The saturation field of the spin-½ Heisenberg bond-alternating chain

Each cell n ∈ ℤ has spins aₙ and bₙ of length ½ (ħ = 1), and

H = H₀ − h Sᶻ_total, with H₀ = Σₙ [aₙ·bₙ + 0.5 bₙ·aₙ₊₁].

Bracket h_sat, the least h at which the polarized state is a ground state.

Upper bounds are rounded up.

The polarized state has ⟨H₀⟩ = 1/4 + 0.5 × 1/4 = 0.375 per cell. A magnon (one spin lowered by a step) of momentum k costs an eigenvalue of h + T, where the Hermitian matrix T has

T_aa = −0.75, T_bb = −0.75, T_ab = 0.5 + 0.25 e^(−ik).

With u = cos k, det(h + T) = h² − 1.5h − 0.25u + 0.25. This is h(h − 1.5) at k = 0 and (h − 1)(h − 0.5) at k = π. Over all k, the largest root in h occurs at k = 0. Below it a magnon lowers the energy, so h_sat ≥ h₁ = 1.5, where det(h + T) = −0.25(u − 1).

For each spin let ν = ½ − Sᶻ and β = S⁺. Then, summing the quadratic form over sites, H = const + β†(h + T)β + V, with

V = Σₙ [ν(aₙ)ν(bₙ) + 0.5 ν(bₙ)ν(aₙ₊₁)].

At h = 1.5, with |A|² = A†A, β†(h + T)β = Σₙ [(1/2) |a⁺ₙ + b⁺ₙ|² + (1/4) |b⁺ₙ + a⁺ₙ₊₁|²]. Every part is nonnegative at h₁, so h_sat = h₁ exactly.

For comparison, H is the sum of the translates of

K = a₁·b₁ + (1/2) b₁·a₂ − h[(1/2) (aᶻ₁ + aᶻ₂) + bᶻ₁],

whose polarized state lies below all its states with 1, 2 and 3 magnons beyond h ≈ 1.6404, 1.035 and 0.000, so h_sat ≤ 1.641. Adding to K the best terms that cancel between translates gives 1.50001.

With coupling g on bₙ·aₙ₊₁, the cluster a₁…a₃ confirms each h₁ as h_sat to 0.00001:

g | h₁ | reached at
−0.5 | 1 | k = π
0.25 | 1.25 | k = 0
0.75 | 1.75 | k = 0
1 | 2 | k = 0
1.5 | 2.5 | k = 0
2 | 3 | k = 0